⁸¹Y in the p1/2–g9/2 shell model with pairing and quadrupole forces

⁸¹Y is modelled as one proton and four neutrons outside an inert ⁷⁶Sr core, in the finite basis of the orbits 1p1/2 and 0g9/2 at ε = 0 and 0.9 MeV. They interact only through isovector pairing of time-reversed states, with G = 0.25 MeV (so that a J = 0 pair in one orbit gains (j + ½)G), and the force −0.025 MeV·(r₁r₂/b²)² P₂(cos θ₁₂) between distinct nucleons, for oscillator orbitals of length b. Bound the ground-state energy E, the lowest of 438 levels.

After allowing for any numerical error, bounds are rounded outwards (lower ones down, upper ones up). Gaps come from the printed numbers.

Diagonal elements of the interaction V, in MeV:
p1/2–p1/2, J = 0, 1: −0.25, 0
p1/2–g9/2, J = 4, 5: 0, 0 (T = 0) and 0, 0 (T = 1)
g9/2–g9/2, J = 0…9: −1.43, −0.16, −0.12, −0.06, −0.003, 0.05, 0.09, 0.09, 0.03, −0.10
Between J = 0 pairs in p1/2, g9/2, V ≈ [−0.25, −0.56; −0.56, −1.43].

Average over all determinants of protons (p1/2)¹, neutrons (p1/2)² (g9/2)². Pair counts times means of the unrounded V, isospin 0 then 1, are 1.5·0 + 1.5·(−0.250) for p1/2–p1/2 and 1·(−0.007) for g9/2–g9/2, with a mean of 0 for the other 6 pairs. With Σε = 1.8, this centroid gives E ≤ 1.42.

H is the sum over 10 pairs of V + (ε₁ + ε₂)/4, whose lowest eigenvalues, with their (J, T), are at least −1.286 (0⁺, 1), −0.001 (1⁺, 0), 0.051 (0⁺, 1) and 0.224 (4⁻, 0). So E ≥ 10·(−1.286) ≥ −12.86. By Sasaki's bound one pair state holds at most (5 − 1)/2 = 2 pairs, so filling the multiplets gives E ≥ 6·(−1.286) + 4·(−0.001) ≥ −7.72.

Minimizing ⟨H⟩ over two-body density matrices that obey necessary conditions gives a lower bound. Coupled to good angular momentum, the matrix has 18 entries, with ⟨T²⟩ ≥ 15/4. D, Q and G require ⟨O†O⟩ ≥ 0 for O = aa, a†a† and a†a, and T1 and T2 require ⟨O†O + OO†⟩ ≥ 0 for a†a†a† and a†a†a, in blocks labelled by the rank, parity and isospin of O. Where a row's optimum clearly violates a block not yet imposed, one is named. The last row gives up isospin averaging, to fix exactly Z = 1 valence proton.
conditions | blocks, largest size | E ≥ | gap | violated eigenvalue | time
D | 14, 2 | −12.853 | 702% | G(1⁺, 0): −0.85 | 9 ms
DQ | 28, 2 | −12.853 | 702% | G(1⁺, 0): −0.85 | 20 ms
DG | 38, 2 | −0.844 | 27% | T2(1/2⁻, 1/2): −0.12 | 20 ms
DQG | 52, 2 | −0.844 | 27% | T2(1/2⁻, 1/2): −0.12 | 30 ms
+T1 | 93, 5 | −0.844 | 27% | T2(1/2⁻, 1/2): −0.12 | 70 ms
+T2 | 140, 16 | −0.802 | 25% | – | 0.2 s
+sharp Z | 156, 32 | −0.396 | 2.0% | – | 0.5 s
From above, Hartree–Fock (0.1 s) gives 1.076 and diagonalization in the better parity sector (217 states, 20 ms) gives −0.360. So −0.396 ≤ E ≤ −0.360 MeV, with the lower bound from the +sharp Z row, whose own certificate isn't printed. Gaps to that upper bound are shares of 1.780 MeV, the trial state's gain below the centroid.

In the trial state, the DQG certificate's squares make up its gap of 0.484 MeV (G 95%, D 5%). Of its 24 G blocks, these matter most. Listed, from unrounded values, are the lowest eigenvalue at the DQ optimum, the MeV lost if the block is dropped, its squares' value in the trial state, and the main transitions in its leading square.
block | eigenvalue | loss | value | transitions
(1⁺, 0) | −0.85 | 1.1 | 0.26 | 100% g9/2→g9/2
(5⁻, 0) | −0.70 | 0.64 | 0.10 | 89% g9/2→p1/2, 11% p1/2→g9/2
(4⁻, 0) | −0.70 | 0.61 | 0.09 | 89% g9/2→p1/2, 11% p1/2→g9/2
(9⁺, 0) | −0.58 | 0.26 | <0.001 | 100% g9/2→g9/2
(3⁺, 0) | −0.58 | 0.13 | <0.001 | 100% g9/2→g9/2
(7⁺, 0) | −0.58 | 0.11 | <0.001 | 100% g9/2→g9/2
(5⁺, 0) | −0.58 | 0.053 | <0.001 | 100% g9/2→g9/2

The orbits' occupations (uncertified), and the number of pairs in the fullest J = 0 isotriplet, with I the total spin:
optimum | p1/2 | g9/2 | pairs | ⟨I²⟩
DQ | 1.13 | 3.87 | 10.00 | −290.0
DQG | 2.10 | 2.90 | 2.11 | 0.0
+T1 | 2.10 | 2.90 | 2.11 | 0.0
+T2 | 2.55 | 2.45 | 2.23 | 0.05
Hartree–Fock | 3.00 | 2.00 | 1.50 | 9.8
diagonalization | 2.67 | 2.33 | 1.71 | 0.8
The +T2 optimum is still no state, as an odd number of nucleons has ⟨I²⟩ ≥ 3/4.

With ⟨H⟩ ≤ −0.35 (just above the upper bound) added, the last rung proves that the lowest state has, on average, 2.16 to 2.81 nucleons in p1/2 and 2.19 to 2.84 in g9/2. So p1/2 holds at least 0.19 fewer than the 3 of simple filling.